Temple and Lehmann bounds for a sum of two powers in the d wave

In the continuum in three dimensions, H = −∇² + V(r) (ħ = 1, mass ½), with V(r) = r^(3/2) − 0.2/r. Bound the lowest level E with ℓ = 2, using N-term polynomials in r times r³ e^(−1.5r) or in r² times r³ e^(−0.35r²) as reduced radial functions. Errors are relative to the kinetic energy.

Bounds are rounded outwards (lower ones down, upper ones up), and Temple's parameter ρ is rounded down. Errors and the gap come from the printed numbers.

Temple's bound, E ≥ ⟨H⟩ − σ²/(ρ − ⟨H⟩) with σ² = ⟨H²⟩ − ⟨H⟩², follows from (H − E)(H − ρ) ≥ 0. It needs a ρ above ⟨H⟩ and no higher than the rest of this sector's spectrum. Interval arithmetic shows V + 6/r² ≥ 25.9608 + 0.123975/sinh²(0.15r) − 25.245 sech²(0.15r). That Pöschl–Teller potential, a constant plus α²s(s − 1)/sinh²(αr) − α²b(b + 1) sech²(αr) with α = 0.15, s = 2.9 and b = 33, adds −α²(b − s − 2n)² to that constant for n nodes. It therefore has its second level at 25.9608 − (0.15·28.1)² ≈ 8.195, so take ρ = 8.1. For reference, node counting gives 5.60360188 < E < 5.60360189, with a kinetic energy near 2.47. The tables give the N-term Ritz upper bound, that state's variance and Temple bound, and Lehmann's lower bound. Brackets give errors from the middle of the node count's interval.

For u = r³ e^(−1.5r), Hu/u = 8.8/r − 2.25 + r^(3/2). ⟨1/r⟩ = 1/2 = 0.5 and ⟨r^(3/2)⟩ = 5005√3 √π/4096 ≈ 3.75128, so ⟨H⟩ ≈ 5.90128. The square is 77.44/r² − 39.6/r + 5.0625 + 17.6√r − 4.5r^(3/2) + r³, so ⟨H²⟩ ≈ 23.2320 − 19.8000 + 5.0625 + 26.4090 − 16.8808 + 18.6667 ≈ 36.6894 and σ² ≈ 1.8643. Temple subtracts 1.8643/2.1987 ≈ 0.8479.
With u normalized and ru added, the matrices of 1, H and H² are S ≈ [[1, 2.33333], [2.33333, 6.22222]], H ≈ [[5.90128, 14.1786], [14.1786, 41.1907]] and G ≈ [[36.6894, 90.9592], [90.9592, 296.35]]. From the unrounded entries, Ritz's equation is λ² − 15.0979λ + 54.0567 ≈ 0. Lehmann's bound, the best Temple bound in the span, is the root below ρ of det(G − ρH − λ(H − ρS)), here λ² − 20.1910λ + 76.4966 ≈ 0.
N | Ritz | its σ² | its Temple bound | Lehmann
1 | 5.91 (12%) | 1.864 | 5.05 (22%) | 5.05 (22%)
2 | 5.838 (9.5%) | 2.01 | 4.94 (27%) | 5.05 (22%)
3 | 5.694 (3.7%) | 0.741 | 5.38 (9.1%) | 5.49 (4.6%)
4 | 5.6173 (0.55%) | 0.225 | 5.526 (3.1%) | 5.564 (1.6%)
6 | 5.6093 (0.23%) | 0.0976 | 5.570 (1.4%) | 5.591 (0.51%)
8 | 5.60414 (0.022%) | 0.0190 | 5.5965 (0.29%) | 5.6002 (0.14%)
At N = 8 (0.1 s), the Ritz state's innermost 1% of probability carries 75% of σ², and its outermost 1% carries 8%.

For u = r³ e^(−0.35r²), Hu/u = −0.2/r + 4.9 + r^(3/2) − 0.49r². ⟨1/r⟩ = 8√70/(75√π) ≈ 0.50350386, ⟨r^(3/2)⟩ ≈ 3.2575961 and ⟨r²⟩ = 5, so ⟨H⟩ ≈ 5.6068953. The square is 0.04/r² − 1.96/r + 24.01 − 0.4√r + 0.196r + 9.8r^(3/2) − 4.802r² + r³ − 0.98r^(7/2) + 0.2401r⁴, so ⟨H²⟩ ≈ 0.0112000 − 0.9868676 + 24.0100000 − 0.5820028 + 0.4229432 + 31.9244419 − 24.0100000 + 12.3307069 − 19.3826968 + 7.7175000 ≈ 31.455225 and σ² ≈ 0.01795. Temple subtracts 0.01795/2.493 ≈ 0.007200.
Adding r²u gives S ≈ [[1, 5], [5, 32.1429]], H ≈ [[5.6069, 28.0967], [28.0967, 199.621]] and G ≈ [[31.4552, 158.154], [158.154, 1280.06]]. From the unrounded entries, Ritz's equation is λ² − 13.84258λ + 46.17609 ≈ 0. Lehmann's is λ² − 14.27120λ + 48.55804 ≈ 0.
N | Ritz | its σ² | its Temple bound | Lehmann
1 | 5.606896 (0.13%) | 0.01795 | 5.5996 (0.16%) | 5.5996 (0.16%)
2 | 5.6067 (0.13%) | 0.0173 | 5.5997 (0.16%) | 5.5997 (0.16%)
3 | 5.60385 (0.010%) | 0.00233 | 5.60291 (0.028%) | 5.60300 (0.024%)
4 | 5.603685 (0.0034%) | 0.001012 | 5.60327 (0.013%) | 5.60328 (0.013%)
6 | 5.6036125 (0.00043%) | 0.000207 | 5.603529 (0.0030%) | 5.603530 (0.0029%)
8 | 5.6036046 (0.00011%) | 0.0000727 | 5.603575 (0.0011%) | 5.603575 (0.0011%)
At N = 8 (0.1 s), the Ritz state's innermost 1% of probability carries 58% of σ², and its outermost 1% carries 11%. The node count's ρ = 8.22 would take Lehmann's bound to 5.6035943 (0.00031%).

With ρ = 8.1, the tables give at best 5.603575 ≤ E ≤ 5.6036046, a gap of 0.0012%.